Weighted Anderson clusters for the spin-(1, ½, 3/2) Heisenberg strip of corner-sharing triangles with pendant spins

Each cell n ∈ ℤ has spins aₙ, bₙ and cₙ of lengths 1, ½ and 3/2 (ħ = 1), and

H = Σₙ [aₙ·bₙ + bₙ·aₙ₊₁ − 0.25 aₙ·aₙ₊₁ + 0.5 bₙ·cₙ].

Bound the ground-state energy per cell, e, by sharing each coupling among its copies in a finite cluster, equally and then optimally.

Gaps and percentage ranges come from the printed, rounded bounds, and the ranges are rounded outwards (lower ends down, upper ends up).

If the translates of K add up to H, then e is at least K's lowest level. All bounds are verified and rounded outwards. On the consecutive sites a₁, b₁, c₁, a₂ (written a₁…a₂), equal shares give

K = a₁·b₁ + b₁·a₂ − (1/4) a₁·a₂ + (1/2) b₁·c₁.

For total spin 3, with a₁ + b₁ and a₁ + b₁ + c₁ of lengths (½, 2), (3/2, 2) or (3/2, 3), the matrix is [[−35/24, 11/12, 5/6], [11/12, 13/24, −1/6], [5/6, −1/6, 19/24]]. The sectors of K begin at −1.375 for total spin 0 (2 multiplets), −1.526 for 1 (5), −1.771 for 2 (5), −(5 + 2√33)/8 ≈ −2.0611 for 3 (3) and 1.125 for 4 (1). So e ≥ −2.062.

On a₁…b₂, equal shares give

K = (1/2) (a₁·b₁ + a₂·b₂ + b₁·c₁) + b₁·a₂ − (1/4) a₁·a₂.

The sectors of K begin at −1.636 for total spin ½ (7 multiplets), −1.868 for 3/2 (10), −2.132 for 5/2 (8), −1.517 for 7/2 (4) and 1.125 for 9/2 (1). So e ≥ −2.132.

The lowest multiplet has ⟨a₁·b₁⟩ = −0.59 and ⟨a₂·b₂⟩ = −0.89. To first order, moving part of a positive coupling to a copy with a higher mean raises the level. Optimizing and rounding gives

K = 0.95 a₁·b₁ + 0.05 a₂·b₂ + b₁·a₂ − 0.25 a₁·a₂ + 0.5 b₁·c₁.

The sectors of K begin at −1.514 for total spin ½, −1.764 for 3/2, −2.059 for 5/2, −2.002 for 7/2 and 1.125 for 9/2. So e ≥ −2.059.

Matrix-product states of bond dimension χ give e ≤ −1.999 (χ = 2) and −2.004 (χ = 4 to 48). For 8 of the 13 clusters tried, picked by their results, the table has the lower bound with equal shares, that level's total spin, and the bound with optimized shares. A gap is the distance to −2.004 as a fraction of |e| ≈ 2.004.

cluster | spins | states | equal shares | total spin | gap | optimized | gap | time
a₁…a₂ | 4 | 72 | −2.062 | 3 | 2.9% | −2.062 | 2.9% | 0.02 s
a₁…b₂ | 5 | 144 | −2.132 | 5/2 | 6.4% | −2.059 | 2.7% | 0.04 s
a₁…c₂ | 6 | 576 | −2.126 | 4 | 6.1% | −2.057 | 2.6% | 0.08 s
b₁…b₃ | 7 | 1152 | −2.171 | 7/2 | 8.3% | −2.054 | 2.5% | 0.2 s
a₁…a₃ | 7 | 1728 | −2.035 | 5 | 1.5% | −2.031 | 1.3% | 0.1 s
c₁…c₃ | 7 | 2304 | −2.126 | degenerate | 6.1% | −2.057 | 2.6% | 0.2 s
a₁…b₃ | 8 | 3456 | −2.087 | 9/2 | 4.1% | −2.028 | 1.2% | 0.3 s
a₁…c₃ | 9 | 13824 | −2.075 | 6 | 3.5% | −2.027 | 1.1% | 1 s

So −2.027 ≤ e ≤ −2.004. The lower bound comes from the row a₁…c₃, whose shares are listed below. The cluster c₁…c₃, which cuts b₁·a₂, a₁·a₂, b₁·c₁ on the left and b₃·a₄, a₃·a₄ on the right, leaves an optimized gap of 0.053, which is 2.0 times the 0.027 of a₁…a₃, which cuts b₀·a₁, a₀·a₁ on the left and a₃·b₃, a₃·a₄ on the right. On a₁…b₃ optimizing gains 0.059. With the rest kept equal, reweighting aₙ·bₙ and bₙ·aₙ₊₁ alone recovers 99.7% of the unrounded gain; aₙ·aₙ₊₁ alone, 23%; bₙ·cₙ alone, under 0.1% (separate gains need not add up).

On a₁…c₃, the rounded shares below, listed from left to right, prove e ≥ −2.027. At the optimum, some state of the lowest level gives all copies of a term one mean. The means are uncertified.

term | copies' means at equal shares | new shares | common mean at the optimum | trial state
aₙ·bₙ | −0.67, −0.60, −0.77 | 0.47, 0.47, 0.06 | −0.690 | −0.681
bₙ·aₙ₊₁ | −0.75, −0.78 | 0.6, 0.4 | −0.698 | −0.681
aₙ·aₙ₊₁ | 0.97, 0.88 | −0.04, −0.21 | 0.956 | 0.929
bₙ·cₙ | −0.74, −0.73, −0.92 | 0.27, 0.22, 0.01 | −0.801 | −0.821

The classical energy is −1.625, so fluctuations deepen it by 23.3 to 24.8%. Linear spin-wave theory gives −1.9894, above [−2.027, −2.004].

With coupling J on bₙ·cₙ, the cluster a₁…b₂ has these rounded best shares. The upper bounds use χ ≤ 16.

J | equal-share bound | shares of aₙ·bₙ | e ≥ | e ≤
0.25 | −1.949 | 1, 0 | −1.886 | −1.816
0.75 | −2.356 | 1, 0 | −2.269 | −2.223
1 | −2.605 | 1, 0 | −2.5 | −2.464
1.5 | −3.149 | 1, 0 | −3.01101 | −2.987